Particular solutions in a convex quadrilateral

The vertices are A(0, 0), B(3, 0), C(3, 3) and D(0, 1), anticlockwise. Enclose the lowest eigenvalues of the continuum −∇² with hard walls.

Bounds are rounded outwards (lower ones down, upper ones up), and the relative error ε is rounded up.

In polar coordinates about a corner, with θ = 0 on the next side and continuous across the polygon, write [ν] = J_ν(1.96r) sin νθ. If ν is a multiple of 180°/angle, this vanishes on both adjacent sides. The sum u of the terms below solves −∇²u = 1.96²u exactly, and is fitted to be small on the walls. Every fit starts from an accurate finite-element estimate of the level.

corner | angle | terms | r, θ at (1.8, 1) | value there
A | 90° | 0.2[2] + 0.19[4] − 0.01[6] + 0.24[8] | 2.059, 29.1° | 0.1083
B | 90° | 0.41[2] + 0.03[4] + 0.31[6] | 1.562, 50.2° | 0.1913
C | 56.31° | −0.76[3.197] − 0.4[6.393] | 2.332, 25.3° | −0.3261
D | 123.69° | 0.9[1.455] − 1.89[2.911] + 0.55[4.366] + 1.24[5.821] + 2.76[7.276] | 1.800, 90.0° | 1.0292

side | u at its midpoint, corner by corner | proved bound on its size along the side
AB | 0.0082 − 0.0069 = 0.0013 | 0.0043
BC | −0.0156 + 0.0125 = −0.0031 | 0.0061
CD | −0.0194 + 0.0135 = −0.0059 | 0.0061
DA | 0.02465 − 0.02500 = −0.00035 | 0.00039

On the disc of radius 0.95 about (1.8, 1), the angular mean of u is 1.003 J₀(1.96r), whose square integrates to 1.003²π×0.95²(J₀² + J₁²), with J₀ = 0.304 and J₁ = 0.582 at the rim. So ‖u‖ ≥ 1.10. Then ε = (wall maximum)√area/‖u‖ ≤ 0.0061√6/1.10 ≤ 0.014, and Moler–Payne puts a level between 1.96²/(1 ± ε), in [3.78, 3.90]. It is λ₁, since finite elements prove λ₂ ≥ 7.45. Longer sums, with the wavenumber refitted, give:

terms | relative error ε | lower | upper | time
16 | 0.0056 | 3.802 | 3.846 | 80 ms
24 | 7.4×10⁻⁵ | 3.82380 | 3.82438 | 0.1 s
32 | 2.2×10⁻⁵ | 3.82400 | 3.82418 | 0.2 s
40 | 5.8×10⁻⁷ | 3.8240900 | 3.8240945 | 0.2 s

With one corner left out and all 32 terms placed at the others, ε is 0.0049 without D (ν = 1.455), 0.00032 without C (ν = 3.197), 4.5×10⁻⁵ without A (ν = 2) and 1.1×10⁻⁵ without B (ν = 2).

Higher levels are enclosed in the same way, and numbered by finite-element bounds on their neighbours.

level | the one before ≤ | the next ≥ | ε, 40 terms | enclosure
2 | 3.83 | 10.2 | 6.2×10⁻⁶ | 7.502591 to 7.502685
3 | 7.51 | 12.7 | 9.8×10⁻⁶ | 10.32634 to 10.32655
4 | 10.4 | 15.8 | 3.6×10⁻⁵ | 12.83478 to 12.83571